Vibrational levels v = 0 to 6 of ⁶Li¹³⁰Te

The ²Π state of ⁶Li¹³⁰Te, not rotating and with electron spin ignored, is modelled in cm⁻¹ on the whole line by

H = −3.548 d²/dx² + V, V = 16530y² + 500y³ + 1000y⁴ + 1200y⁵ + 1200y⁶, y = 1 − e⁻ˣ < 1.

Here x = 1.1(r − 2.515) for a bond length r in Å, and the reduced mass 5.7489 u gives the kinetic coefficient K = 3.548. V was fitted to CCSD(T)/def2-TZVPP energies from 2.12 to 3.11 Å (rms error 0.5 cm⁻¹ about its unrounded minimum) and made to keep a single well outside that range; the rounded numbers define H.

Enclose the eigenvalues E₀ < … < E₆. Could a single Morse curve have these 7 levels? All claims are about this model, not about experiment.

Bounds, including derived ones and any figure marked "at least", are rounded outwards (lower ones down, upper ones up). Unless stated otherwise, widths and differences come from the printed numbers.

A lower bound on E₆ from a trial function needs one on E₇ first. The Morse curve M = 16700(y + 0.003)² − 23 lies under V, since V − M ≈ 22.85 − 100.2y − 170y² + 500y³ + 1000y⁴ + 1200y⁵ + 1200y⁶ is never negative for y ≤ 1 (Sturm's theorem). Its levels, 488.2935(v + ½) − 3.548(v + ½)² − 23, are lower bounds by the min–max principle: E₀ ≥ 220.2, E₁ ≥ 701.4, E₂ ≥ 1175.5, E₃ ≥ 1642.5, E₄ ≥ 2102.4, E₅ ≥ 2555.2, E₆ ≥ 3001.0 and E₇ ≥ 3439.6.

As trial functions take φ_v = exp(−(68.35 − v)x − 68.7e⁻ˣ) L_v^(136.7 − 2v)(137.4e⁻ˣ), with L a Laguerre polynomial. They are the eigenfunctions of a Morse curve close to 16745(y + 0.00218)², and their mean energies ε and variances σ² are rational. Kato's inequalities, ε − σ²/(β − ε) ≤ E_v ≤ ε + σ²/(ε − α) for E_(v−1) ≤ α < ε < β ≤ E_(v+1), pass each level's best bound so far to its neighbour. Going down, the first step is 3022.3520 − 205.04/(3439.6 − 3022.3520) for E₆. Going up from E₀ ≤ 241.539, the first step is 719.7595 + 74.415/478.2205 for E₁.

v | ε | σ² | lower | upper
0 | 241.5387 | 31.22 | 241.473 | 241.539
1 | 719.7595 | 74.415 | 719.601 | 719.916
2 | 1191.9673 | 85.936 | 1191.782 | 1192.150
3 | 1658.2497 | 76.216 | 1658.084 | 1658.414
4 | 2118.6898 | 67.424 | 2118.541 | 2118.837
5 | 2573.3659 | 94.360 | 2573.155 | 2573.574
6 | 3022.3520 | 205.04 | 3021.860 | 3022.809

Lehmann's method uses all functions at once: if (H − λ)(H − 3439.6) is negative on a j-dimensional space, at least j levels lie between λ and 3439.6, and as at most 7 lie below that, E_(7−j) > λ. Take exp(−(62.35 + k)x − 68.7e⁻ˣ) for k = 0, …, N − 1, which span φ₀ to φ₆ at N = 7. With Ritz values from above, the widths for some of the levels, in parts per million of the fundamental (478.3 cm⁻¹), are as follows. The first row is the table above, and the others are taken before rounding. Only the first row's time includes optimizing the exponents.

functions | E₀ | E₁ | E₃ | E₄ | E₅ | E₆ | time
one each | 140 | 660 | 690 | 620 | 880 | 2000 | 700 ms
N = 7 | <0.001 | <0.001 | 3.0 | 64 | 180 | 860 | 9 ms
N = 11 | <0.001 | <0.001 | <0.001 | 0.013 | 0.051 | 35 | 10 ms
N = 15 | <0.001 | <0.001 | <0.001 | <0.001 | <0.001 | 0.011 | 10 ms

For v = 2, 3 and 4, ε is provably below E_v (by up to 0.018), so the mean alone would have been a false upper bound. The best of these enclosures for ⁶Li¹³⁰Te, rounded outwards, are:

v | E_v | E_v − 2E_(v−1) + E_(v−2)
0 | [241.47640, 241.47641] | –
1 | [719.73247, 719.73248] | –
2 | [1191.97118, 1191.97119] | [−6.01738, −6.01734]
3 | [1658.26801, 1658.26802] | [−5.94190, −5.94186]
4 | [2118.69207, 2118.69208] | [−5.87279, −5.87275]
5 | [2573.30639, 2573.30640] | [−5.80976, −5.80972]
6 | [3022.16816, 3022.16818] | [−5.75257, −5.75252]

A Morse spectrum has equal second differences, so these levels are not one. Extrapolating it from the lowest three gives 15E₂ − 24E₁ + 10E₀ for v = 6. That lies in [3020.75218, 3020.75267], and is too low by at least 1.4 cm⁻¹.

Gaps and ratios use the printed bounds unless stated. Intermediate decimals and uncertified values are each rounded from full precision.